Magnetization steps of spins 1/2 on a ring of 17 with third-neighbour bonds

All 17 sites have spin s = 1/2. H = Σ J Sᵢ·Sⱼ over 34 bonds:
J = 3 on the path 1–2–…–17, 1–17
J = 1 on 1–4, 1–15, 2–5, 2–16, 3–6, 3–17, 4–7, 5–8, 6–9, 7–10, 8–11, 9–12, 10–13, 11–14, 12–15, 13–16, 14–17
Bound the lowest energy E(S) of each total spin. With M the total Sᶻ, which M are provably the ground state's in H − hM?

Bounds on E(S) are rounded outwards (lower ones down, upper ones up), and the largest ε is rounded up. Gaps, steps and percentages come from the printed numbers.

The polarized state has E(17/2) = 17×0.75 + 17×0.25 = 17. A magnon Σ uᵢS⁻ᵢ lowers this by ε if εuᵢ = Σⱼ J sⱼ(uᵢ − uⱼ). Here Σⱼ J sⱼ is 4 on every site, which leads to ε(ε⁸ − 34ε⁷ + (1955/4)ε⁶ − (7735/2)ε⁵ + (293369/16)ε⁴ − (423249/8)ε³ + (5727657/64)ε² − (5060475/64)ε + 6751601/256)² = 0. The largest ε is just under 7.7992 (2-fold). Magnons are bosons whose hard cores and SᶻSᶻ repulsion (J > 0) only raise the energy, so E(17/2 − k) ≥ 17 − 7.7992k, and ε is the saturation field.

For S = 3/2, split H − 4M into solvable pieces and their symmetry images, whose minima add up to a lower bound. S(A) sums the spins on the sites A, and a ⊗ b → c gives the sizes of two spins and of their sum. M′ is a piece's own M:
  S(1,3)·S(2,4) − M′ is least at 1 ⊗ 1 → 0: −2 − 1×0 = −2 [17 images]
Bonds in several pieces get their full J: 3×1 = 3 on 1–2 (and bonds equivalent by symmetry). The pieces' fields total 4×1 = 4 on every site. The sum is −17×2 = −34, so at M = S, E(S) ≥ −34 + 4S.

A moment bound minimizes ⟨H⟩ requiring only ⟨O†O⟩ ≥ 0 for spin polynomials O of a given degree (at degree 3, scalars and vectors on connected sites), and that S² acts as S(S+1) in the moments used. From degree 2 it also uses two facts about a sector's lowest state: ⟨[H, Sᵢ·Sⱼ×Sₖ]⟩ = 0, and ⟨[O, [H, O]]⟩ ≥ 0 for O = Σ c Sᵢ·Sⱼ. At S = 3/2 the sizes are 8 (<0.1 s), 260 (0.6 s) and 1562 (6 s) moments. Certified bounds on E(S), with the pieces retuned for each S:
S | multiplets | magnons ≥ | pieces ≥ | degree 1 ≥ | degree 2 ≥ | degree 3 ≥ | trial ≤
15/2 | 16 | 9.200 | 9.000 | −19.193 | 9.200 | 9.200 | 9.201
13/2 | 119 | 1.401 | 1.000 | −26.074 | 1.260 | 1.543 | 1.784
11/2 | 544 | −6.398 | −7.000 | −32.038 | −5.764 | −5.377 | −4.933
9/2 | 1700 | −14.197 | −14.500 | −37.085 | −11.946 | −11.389 | −10.796
7/2 | 3808 | −21.996 | −20.000 | −41.214 | −17.121 | −16.479 | −15.787
5/2 | 6188 | −29.796 | −24.000 | −44.425 | −21.206 | −20.635 | −19.906
3/2 | 7072 | −37.595 | −28.000 | −46.719 | −24.138 | −23.745 | −23.098
1/2 | 4862 | −45.394 | −29.750 | −48.095 | −25.644 | −25.325 | −25.153

Relative to the spectrum's width, about 17 + 25.153 = 42.153, the worst gaps to the trial energies are 48% for magnons (at S = 1/2), 12% for pieces (at S = 3/2), 67% for degree 1 (at S = 15/2), 3.2% for degree 2 (at S = 7/2) and 1.7% for degree 3 (at S = 5/2).

M = S is lowest wherever its trial energy − hS is below the lower bound − hS′ of every other spin S′. That proves these steps below saturation:
  M = 1/2 between h = 0 and −23.745 + 25.153 = 1.408
  M = 3/2 between h = −23.098 + 25.325 = 2.227 and −20.635 + 23.098 = 2.463
  M = 11/2 between h = −4.933 + 11.389 = 6.456 and 1.543 + 4.933 = 6.476
  M = 13/2 between h = 1.784 + 5.377 = 7.161 and 9.2 − 1.784 = 7.416
  M = 15/2 between h = 9.201 − 1.543 = 7.658 and 17 − 9.201 = 7.799
The widest of these, at 1/17 of the full M, spans 18% of the saturation field. The table leaves M = 5/2, 7/2 and 9/2 undecided.